The three lowest ³D° levels of H⁻, with the repulsion screened at κ = 0.2

Two electrons move in continuous space around a fixed nucleus of charge 1. In atomic units,
H = p₁²/2 + p₂²/2 − 1/r₁ − 1/r₂ + exp(−0.2r₁₂)/r₁₂.
The ³D° sector has L = 2, odd parity and antisymmetry in the positions of 1 and 2. It has no s orbitals, so its continuum starts at E∞ = −0.125, the 2p energy of H. Enclose its lowest levels E₁ ≤ E₂ ≤ E₃, relative to the binding energies Bₖ = E∞ − Eₖ, taking the bound on E₄ from a homotopy.

Bounds and the final ranges are rounded outwards (lower ends down, upper ends up), but Ritz values along the path to the nearest. Gaps, shortfalls and margins come from the printed numbers, unless stated otherwise.

The start. Dropping exp(−0.2r₁₂)/r₁₂ leaves the hydrogenic H(0), whose lowest ³D° levels are at least −0.18056 (2p3d), −0.15625 (2p4d), −0.14500 (2p5d), −0.13889 (2p6d), −0.13521 (2p7d), −0.13282 (2p8d), −0.13118 (2p9d), −0.13000 (2p10d), −0.12914 (2p11d) and −0.12848 (2p12d).

The homotopy. H(t) = H(0) + t × exp(−0.2r₁₂)/r₁₂ increases with t, so a lower bound on a level holds for all later t. Each step picks a t at which level j is still under the known bound ρ on level j + 1, and bounds level j by Temple's inequality, Eⱼ ≥ ⟨H⟩ − σ²/(ρ − ⟨H⟩), for a function of 170 terms with variance σ². It starts from H(0)'s level 5, and rounds each bound down:
t | known | ⟨H(t)⟩ | σ² | new
1 | E₅ ≥ −0.13521 | −0.137414 | 5.55e-9 | E₄ ≥ −0.13742
So the index falls from 5 to 4, and that level's Ritz value at t = 1 is −0.13741.

The lowest Ritz values along the path, in the homotopy's space of 170 terms:
t | E₁ | E₂ | E₃ | E₄
0 | −0.18056 | −0.15625 | −0.14500 | −0.13889
0.25 | −0.17607 | −0.15465 | −0.14423 | −0.13846
0.5 | −0.17258 | −0.15328 | −0.14355 | −0.13807
0.75 | −0.16982 | −0.15212 | −0.14295 | −0.13772
1 | −0.16762 | −0.15113 | −0.14243 | −0.13741

Temple and Lehmann. Take the bound on E₄ as ρ = −0.13742. No level lies between E₃ and ρ, so (H − E₃)(H + 0.13742) ≥ 0. Any ψ with ⟨H⟩ < −0.13742 and variance σ² then gives E₃ ≥ ⟨H⟩ − σ²/(−0.13742 − ⟨H⟩). Temple's bound uses the third Rayleigh–Ritz function, and Lehmann's the function that maximizes the right-hand side, among
ψ = [Aw₂P(Ω) + Aw₁P(Ω − 2)] exp(−0.5r₁ − 0.13r₂) + Aw₂P(Ω − 2) exp(−0.75r₁ − 0.75r₂) − (1 ↔ 2),
where wⱼ = xⱼ + iyⱼ, A = w₁z₂ − z₁w₂, and each P(n) is any polynomial of degree n in r₁, r₂, r₁₂ (absent for n < 0). The table gives the Ritz upper bound, that function's variance, the two lower bounds, and the gap from Lehmann to Ritz.
Ω | terms | Ritz | σ² | Temple | Lehmann | gap/B₃ | seconds
1 | 4 | −0.067 | 0.00169 | – | – | – | 0.07
2 | 12 | −0.1407 | 1.98e-5 | −0.1468 | −0.1439 | 0.18 | 0.2
3 | 28 | −0.14206 | 2.44e-5 | −0.1474 | −0.14275 | 0.040 | 0.4
4 | 55 | −0.14238 | 1.46e-5 | −0.1454 | −0.14250 | 0.0069 | 0.8
5 | 96 | −0.142423 | 5.29e-6 | −0.1435 | −0.142459 | 0.0021 | 2
6 | 154 | −0.142430 | 1.204e-6 | −0.14268 | −0.142441 | 6.3e-4 | 3
Up to Ω = 1 the Ritz value exceeds −0.13742, so no lower bound is given. Interval arithmetic certifies −0.142441 ≤ E₃ ≤ −0.142430, and the upper bound gives the scale B₃ ≈ 0.01743.

A certificate of 12 terms:
ψ = (1 + 0.0976r₂ + 0.0355r₁₂ − 0.0164r₂² − 0.00000912r₁r₂ − 0.0021r₂r₁₂ + 0.000389r₂³ + 0.0000141r₂r₁₂²) Aw₂ exp(−0.5r₁ − 0.13r₂) + (−0.00873r₂ + 0.00901r₁₂) Aw₁ exp(−0.5r₁ − 0.13r₂) + (−1.74r₂ + 1.99r₁₂) Aw₂ exp(−0.75r₁ − 0.75r₂) − (1 ↔ 2)
has ⟨H⟩ ≈ −0.139498 and σ² ≈ 6.78e-6. Subtracting 6.78e-6/0.002078 gives E₃ ≥ −0.14277, which is 0.020 B₃ short of the upper bound. Refitting without each term in turn, with unrounded coefficients, multiplies the shortfall by 1.1, 1.0, 1.1, 1.4, 1.0, 1.1, 2.7, 1.1, 1.0, 1.0, 1.0, 1.1.

What mattered for E₃. With the space at Ω = 5 restricted in one way at a time, the unrounded bounds lie this far from the unrounded Ritz value at Ω = 6, in units of B₃:
restriction | terms | Ritz above | Lehmann below
full space | 96 | 3.8e-4 | 0.0016
without exp(−0.75r₁ − 0.75r₂) | 76 | 0.0090 | 0.0032
no r₁₂ in P | 41 | 0.0089 | 0.0033
even powers of r₁₂ in P | 60 | 0.0022 | 0.0031
P linear in r₁₂ | 68 | 5.0e-4 | 0.0020
P quadratic in r₁₂ | 84 | 3.8e-4 | 0.0016
only the factor Aw₂ | 76 | 4.9e-4 | 0.0018

Level 2. The lower bound on E₃, rounded down, now serves as ρ = −0.14245, with
ψ = [Aw₂P(Ω) + Aw₁P(Ω − 2)] exp(−0.5r₁ − 0.28r₂) + Aw₂P(Ω − 2) exp(−0.75r₁ − 0.75r₂) − (1 ↔ 2).
Ω | terms | Ritz | σ² | Temple | Lehmann | gap/B₂ | seconds
1 | 4 | −0.138 | 0.00122 | – | – | – | 0.07
2 | 12 | −0.1505 | 6.09e-5 | −0.1581 | −0.1536 | 0.12 | 0.2
3 | 28 | −0.151106 | 3.63e-6 | −0.15153 | −0.151186 | 0.0031 | 0.4
4 | 55 | −0.1511291 | 2.44e-7 | −0.151158 | −0.1511340 | 1.9e-4 | 0.7
5 | 96 | −0.15112999 | 1.36e-8 | −0.1511316 | −0.15113100 | 3.9e-5 | 2
6 | 154 | −0.151130007 | 3.34e-9 | −0.15113040 | −0.15113027 | 1.0e-5 | 4
Up to Ω = 1 the Ritz value exceeds −0.14245, so no lower bound is given. So −0.15113027 ≤ E₂ ≤ −0.151130007, and the upper bound gives the scale B₂ ≈ 0.02613.

A certificate of 11 terms:
ψ = (1 + 0.252r₁₂ + 0.0233r₂² − 0.0162r₁r₂ − 0.0136r₂r₁₂ + 0.0161r₁r₁₂ − 0.0067r₁₂² − 0.00181r₂³ + 0.000847r₁r₂² − 0.000836r₁r₂r₁₂ + 0.000351r₂r₁₂²) Aw₂ exp(−0.5r₁ − 0.28r₂) − (1 ↔ 2)
has ⟨H⟩ ≈ −0.1510413 and σ² ≈ 1.60e-6. Subtracting 1.60e-6/0.0085913 gives E₂ ≥ −0.151228, which is 0.0038 B₂ short of the upper bound. Refitted without each term in turn, the shortfall grows by factors of 19, 14, 24, 6.1, 3.9, 5.9, 4.7, 100, 3.0, 2.9, 5.3.

Where the slack in E₂ is. By quadrature, each range of the larger distance holds these shares of the Ritz function's probability and variance:
max(r₁, r₂) | probability at Ω = 5 | σ² at Ω = 2 | σ² at Ω = 5
below 2 | < 0.1% | 9.3% | 6.6%
2 to 7 | 2.6% | 56.8% | 40.7%
7 to 30 | 65.6% | 29.9% | 50.0%
30 to 60 | 31.8% | 4.0% | 2.4%
above 60 | < 0.1% | < 0.1% | 0.3%

Level 1. The lower bound on E₂, rounded down, now serves as ρ = −0.1512, with
ψ = [Aw₂P(Ω) + Aw₁P(Ω − 2)] exp(−0.5r₁ − 0.37r₂) + Aw₂P(Ω − 2) exp(−0.75r₁ − 0.75r₂) − (1 ↔ 2).
Ω | terms | Ritz | σ² | Temple | Lehmann | gap/B₁ | seconds
0 | 1 | −0.1546 | 0.00157 | −0.62 | −0.62 | 11 | 0.03
1 | 4 | −0.1665 | 1.23e-4 | −0.1746 | −0.1713 | 0.11 | 0.06
2 | 12 | −0.167577 | 6.94e-6 | −0.16801 | −0.16768 | 0.0024 | 0.2
3 | 28 | −0.1676170 | 4.60e-7 | −0.167646 | −0.1676243 | 1.7e-4 | 0.5
4 | 55 | −0.16761837 | 3.89e-8 | −0.1676208 | −0.1676198 | 3.4e-5 | 0.8
5 | 96 | −0.167618419 | 6.34e-9 | −0.16761881 | −0.16761867 | 5.9e-6 | 2
6 | 154 | −0.167618424 | 7.72e-10 | −0.167618472 | −0.167618455 | 7.3e-7 | 4
So −0.167618455 ≤ E₁ ≤ −0.167618424, and the upper bound gives the scale B₁ ≈ 0.04262.

A certificate of 10 terms:
ψ = (1 + 0.035r₁ + 0.16r₁₂ + 0.019r₂² − 0.016r₁r₂ + 0.0091r₂r₁₂ + 0.014r₁r₁₂ − 0.008r₁₂² + 0.00072r₂³) Aw₂ exp(−0.5r₁ − 0.37r₂) + (−0.32) Aw₁ exp(−0.5r₁ − 0.37r₂) − (1 ↔ 2)
has ⟨H⟩ ≈ −0.1675961 and σ² ≈ 9.59e-7. Subtracting 9.59e-7/0.0163961 gives E₁ ≥ −0.167655, which is 8.6e-4 B₁ short of the upper bound. Refitted without each term in turn, the shortfall grows by factors of 9.7, 1.2, 18, 5.6, 5.7, 3.0, 12, 7.9, 2.3, 1.6.

Uncertified moments of three trial functions for E₁, where a cusp is the mean logarithmic slope of ψ/A at contact:
function | Ritz, Ω = 2 | Lehmann, Ω = 2 | Ritz, Ω = 6
⟨r₁⟩ = ⟨r₂⟩ | 9.564 | 9.309 | 9.673
⟨r₁₂⟩ | 14.99 | 14.51 | 15.20
⟨1/r₁₂⟩ | 0.07574 | 0.07827 | 0.07509
cusp in r₁ (Kato's value: −0.5) | −0.5025 | −0.4998 | −0.5001

What the starting level buys:
start at t = 0 | steps in t | E₄ ≥ | margin over E₃'s upper bound, in B₃
E₄ ≥ −0.13889 | none | −0.13889 | 0.20
E₅ ≥ −0.13521 | 1 | −0.13742 | 0.29
E₆ ≥ −0.13282 | 1, 1 | −0.13742 | 0.29
E₇ ≥ −0.13118 | 1, 1, 1 | −0.13742 | 0.29
E₈ ≥ −0.13 | 1, 1, 1, 1 | −0.13742 | 0.29
E₉ ≥ −0.12914 | 1, 1, 1, 1, 1 | −0.13742 | 0.29
E₁₀ ≥ −0.12848 | 1, 1, 1, 1, 1, 1 | −0.13742 | 0.29

What follows. One unit of energy is about 27.211 eV, and the approximate values come from the lower ends. The last 2 columns show how far each lower bound falls short of the best upper one, divided by that level's scale.
k | Bₖ | ≈ Bₖ in eV | H(0) | Lehmann
1 | 0.042618424 to 0.042618455 | 1.16 | 0.30 | 7.3e-7
2 | 0.026130007 to 0.026130270 | 0.711 | 0.20 | 1.0e-5
3 | 0.017430 to 0.017441 | 0.474 | 0.15 | 6.3e-4
The fourth ³D° level is bound by at most 0.013.